Cutting an acyclic C₁₂H₁₄ non-Kekulé diradical into fragments: lower bounds in the Hubbard model

The molecule is C₁₂H₁₄, with the SMILES [CH2]C([CH2])=CC(C=C)=C(C=C)C=C. Its 12 carbons, numbered in that order, have one π orbital each, and the 11 bonds are 1–2–3, 4–5–6–7, 8–9–10, 11–12, 2–4, 5–8 and 8–11. The Hamiltonian is H = −t Σ hᵢⱼ + U Σ nᵢ↑nᵢ↓, where hᵢⱼ = Σσ (c†ᵢσ cⱼσ + h.c.) hops along a bond. Here t = 1 and U = 6, so energies are in units of t.

We bound E₀, the lowest energy of this finite lattice model with 12 π electrons, using interacting pieces of at most six atoms.

Bounds are rounded outwards (lower ones down, upper ones up). Gaps and percentages come from the printed numbers.

From above, the best determinant found, with Sᶻ = 1, gives −3.547 and a Lanczos vector of spin 1 over 853,776 determinants gives E₀ ≤ −4.599, with a hopping energy of −8.40. For a lower bound, put xᵢ = nᵢ − 1 and qᵢ = xᵢ²/2. Since Σxᵢ = 0, the on-site terms equal 6Σqᵢ. If H is cut into pieces, E₀ is at least the sum of their lowest eigenvalues, each taken over all electron numbers N and spins S (Anderson's bound).

Start with the bonds. Each term is shared equally among those of the 11 pieces that contain it. Like pieces share a row.

piece | how many | N, S | energy ≥
−h₁₂ + 6q₁ + 2q₂ | 2 | 2, 0 | −0.8285
−h₂₄ + 2q₂ + 3q₄ | 5 | 2, 0 | −1.1085
−h₅₈ + 2(q₅ + q₈) | 1 | 2, 0 | −1.2361
−h₆₇ + 3q₆ + 6q₇ | 3 | 2, 0 | −0.7604

So E₀ ≥ −2×0.8285 − 5×1.1085 − 1.2361 − 3×0.7604 = −10.7168. The pieces' ground states disagree: ⟨q₆⟩ is 0.063 in {6, 7} but 0.117 in {5, 6} (the symmetry-averaged trial state has 0.058). Moving a little of a term to the piece where it contributes the higher energy raises the sum.

The next table tunes the shares, then adds a free-electron piece that spans the whole graph (its minimum is −Σ|one-electron levels|), and then lets overlapping pieces trade terms Sᵢ·Sⱼ, xᵢxⱼ and longer hops that cancel in the sum. A piece that lies inside a larger one is dropped.

pieces | how many | atoms in each | equal | tuned | free piece | trades | gap/hopping energy | seconds
bonds | 11 | 2 | −10.717 | −10.426 | −9.313 | −9.313 | 56% | 1.1
stars (an atom and its neighbours) | 7 | 3–4 | −6.208 | −5.188 | −5.188 | −5.098 | 5.9% | 2.7
connected triples | 13 | 3 | −7.025 | −6.004 | −6.004 | −5.905 | 16% | 3.7
connected sets of four | 17 | 4 | −6.982 | −5.181 | −5.181 | −5.003 | 4.8% | 9.5
bonds with all their neighbours | 6 | 5–6 | −6.329 | −4.912 | −4.912 | −4.832 | 2.8% | 13

For the bonds with all their neighbours, the three steps remove 82%, 0% and 5% of the equal shares' gap.

Here is a whole certificate on the bonds with all their neighbours, with the shares from the column “tuned” rounded. One piece is left with no terms. Copies are images under the symmetries of H. A piece's slack is its mean in the symmetry-averaged trial state less its bound.

piece | copies | N, S | energy ≥ | slack
−(h₁₂ + h₂₃ + h₂₄) − 0.35h₄₅ + 6(q₁ + q₂ + q₃) + 4.75q₄ − 0.25q₅ | 1 | 4, 1 or 6, 1 | −1.421 | 0.064
−0.55h₄₅ − 0.95h₅₆ − 0.45h₅₈ − h₆₇ + 1.1q₄ + 5.4q₅ + 6(q₆ + q₇) − 0.1q₈ | 1 | 5, 1/2 | −1.345 | 0.098
−0.1h₄₅ − 0.05(h₅₆ + h₈₉ + h₈,₁₁) − 0.15h₅₈ + 0.15q₄ + 0.95q₅ + 0.6q₈ | 1 | tie, 5 to 7 electrons | −0.190 | 0.039
−0.2(h₅₈ + h₈,₁₁) − 0.75h₈₉ − h₉,₁₀ − 0.05q₅ + 2.75q₈ + 5.75q₉ + 6q₁₀ + 0.25q₁₁ | 2 | 5, 1/2 | −0.990 | 0.067

So E₀ ≥ −1.421 − 1.345 − 0.190 − 2×0.990 = −4.936. The slacks of all copies add up to 0.335, which is this certificate's gap up to rounding, and 40% of that lies in the piece on {5, 8, 9, 10, 11} and its image. The best entry in the table of all the cuts gives −4.832 ≤ E₀ ≤ −4.599.